Bounds on the magnetization curve of the spin-1/2 Heisenberg antiferromagnet on the simplex-decorated quartz net, J = (2/3, 1/4, 1, 1)

Spins 1/2 sit on the infinite quartz net with every site replaced by a fully connected group of sites, one for each of its bonds. Its 3D cell has twelve sites (A1 to A12), and A12(−1,−1,0) is A12 shifted by (−1,−1,0) cells. Each cell's 24 bonds form four symmetry classes:
class 1, J₁ = 2/3: A1–A3, A2–A9, A4–A7, A5–A11, A6–A10, A8–A12 (making dimers)
class 2, J₂ = 1/4: A1–A12, A2–A4, A3–A8, A5–A6, A7–A9, A10–A11 (making dimers)
class 3, J₃ = 1: A1–A8, A2–A7, A3–A12, A4–A9, A5–A10, A6–A11 (making dimers)
class 4, J₄ = 1: A1–A2, A3–A5, A4–A12(−1,−1,0), A6–A8(0,−1,0), A7–A10(−1,0,−1), A9–A11(0,0,−1) (making dimers)
H = Σ J Sᵢ·Sⱼ − h Σ Sᶻᵢ counts each bond once, with ħ = 1. Bound the ground-state energy per site e at every h ≥ 0, and the field h* at which all spins become polarized.

Decimal bounds and ranges are rounded outwards (lower ends down, upper ends up). Gaps come from the rounded bounds.

Let c₁, c₂, c₃, c₄ be the mean of ⟨S·S⟩ over each class, and m that of ⟨Sᶻ⟩. Then e = (1/3)c₁ + (1/8)c₂ + (1/2)c₃ + (1/2)c₄ − hm. A piece with total spin T has Tᶻ ≤ T, so any rising line under its levels, plotted against T, is an operator inequality in Tᶻ. Averaged over the piece's symmetry copies, it holds for these means in any state. S₁, S₂, … are a piece's spins as listed, and a sum of spins shares its letter with its quantum number.

The bond A1–A3 has levels −3/4, 1/4 at T = 0, 1, so c₁ ≥ max[−3/4, 2m − 3/4].
The bond A1–A12 likewise gives c₂ ≥ max[−3/4, 2m − 3/4].
The bond A1–A8 likewise gives c₃ ≥ max[−3/4, 2m − 3/4].
The bond A1–A2 likewise gives c₄ ≥ max[−3/4, 2m − 3/4].
(a) On the triangle {A1, A8, A12}, T = S₁+S₂+S₃ gives S₁·S₂ + S₁·S₃ + S₂·S₃ = (1/2)T(T+1) − 9/8. Its lowest level for each T is −3/4, 3/4 at T = 1/2, 3/2, and Tᶻ averages to 3m. So
  c₁ + c₂ + c₃ ≥ max[−3/4, (9/2)m − 3/2].
(b) On the tailed triangle {A1, A2, A3, A8}, K = S₃+S₄, L = S₂+K and T = S₁+L give 2S₁·L + S₃·S₄ = T(T+1) − L(L+1) + (1/2)K(K+1) − 3/2. Its lowest level for each T is −9/4, −9/4, 7/4 at T = 0, 1, 2, and Tᶻ averages to 4m. So
  2c₁ + c₂ + 2c₃ + 2c₄ ≥ max[−9/4, 16m − 25/4].
(c) On the two-arm star {A1, A2, A8}, K = S₂+S₃ and T = S₁+K give S₁·K = (1/2)T(T+1) − (1/2)K(K+1) − 3/8. Its lowest level for each T is −1, 1/2 at T = 1/2, 3/2, and Tᶻ averages to 3m. So
  c₃ + c₄ ≥ max[−1, (9/2)m − 7/4].

Minimizing e under these, with c₁ ≤ 1/4, c₂ ≤ 1/4, c₃ ≤ 1/4, c₄ ≤ 1/4 and |m| ≤ 1/2, gives a broken line:
h | optimal c₁, c₂, c₃, c₄ | optimal m | e ≥
0 to 2/3 | −1/4, 1/4, −1/2, −1/2 | 1/8 | −53/96 − (1/8)h
2/3 to 7/6 | −5/12, 1/4, −5/12, −5/12 | 1/6 | −151/288 − (1/6)h
7/6 to 131/48 | −39/100, 9/100, −39/100, −39/100 | 9/50 | −407/800 − (9/50)h
above 131/48 | 1/4, 1/4, 1/4, 1/4 | 1/2 | 35/96 − (1/2)h
As e is concave in h, and its slope is at least −1/2, only the corners need proof, each by a positive combination of the inequalities:
  h = 0: e = (1/24)(−c₂) + (1/6)(2c₁ + c₂ + 2c₃ + 2c₄) + (1/6)(c₃ + c₄) ≥ −1/96 − 3/8 − 1/6 = −53/96
  h = 2/3: e = (1/24)(−c₂) + (1/6)(c₃ − 2m) + (1/6)(c₄ − 2m) + (1/6)(2c₁ + c₂ + 2c₃ + 2c₄) ≥ −1/96 − 1/8 − 1/8 − 3/8 = −61/96
  h = 7/6: e = (1/12)(c₁ − 2m) + (1/4)(c₃ − 2m) + (1/4)(c₄ − 2m) + (1/8)(2c₁ + c₂ + 2c₃ + 2c₄) ≥ −1/16 − 3/16 − 3/16 − 9/32 = −23/32
  h = 131/48: e = (5/24)(c₁ − 2m) + (3/8)(c₃ − 2m) + (1/2)(c₄ − 2m) + (1/16)(2c₁ + 2c₂ + 2c₃ − 9m) ≥ −5/32 − 9/32 − 3/8 − 3/16 = −1

Trial states give upper bounds. In the cone state the spins have azimuth 0° at A1, 180° at A2, 180° at A3, 180° at A4, 0° at A5, 0° at A6, 0° at A7, 180° at A8, 0° at A9, 180° at A10, 180° at A11, 0° at A12 in every cell, and one polar angle θ. So e ≤ −(29/96) sin²θ + (35/96) cos²θ − (1/2)h cos θ, which is least at cos θ = (3/8)h, up to 1.
State 1 has each class-3 bond at its lowest level with T = Tᶻ = 0: c₁ = 0, c₂ = 0, c₃ = −3/4, c₄ = 0 and m = 0, so e ≤ −3/8.
State 2 has all spins up: c₁ = 1/4, c₂ = 1/4, c₃ = 1/4, c₄ = 1/4 and m = 1/2, so e ≤ 35/96 − (1/2)h.

The pieces are added one at a time below. Gaps are relative to 0.375, the size of the trial energy at h = 0. The last column is what the inequalities allow once e is at most the trial energy, before that is rounded.
h | e ≥ from bonds | with (a) | with (b) | with (c) | e ≤ | gap | m over its saturated value
0 | −1.094 | −0.803 | −0.636 | −0.553 | −0.375 (state 1) | 47% | ≤ 0.46
0.5 | −1.094 | −0.803 | −0.636 | −0.615 | −0.375 (state 1) | 64% | ≤ 0.57
1 | −1.094 | −0.803 | −0.691 | −0.691 | −0.395 (cone) | 79% | ≤ 0.70
1.5 | −1.094 | −0.823 | −0.779 | −0.779 | −0.513 (cone) | 71% | ≤ 0.80
2 | −1.094 | −0.886 | −0.869 | −0.869 | −0.677 (cone) | 51% | 0.12 to 0.89
2.5 | −1.094 | −0.962 | −0.959 | −0.959 | −0.888 (cone) | 19% | 0.27 to 0.98

Above h = 131/48 the lower bound equals the polarized state's energy, so h* ≤ 131/48. The cone is lower than that state up to h = 8/3. So 2.666 ≤ h* ≤ 2.730.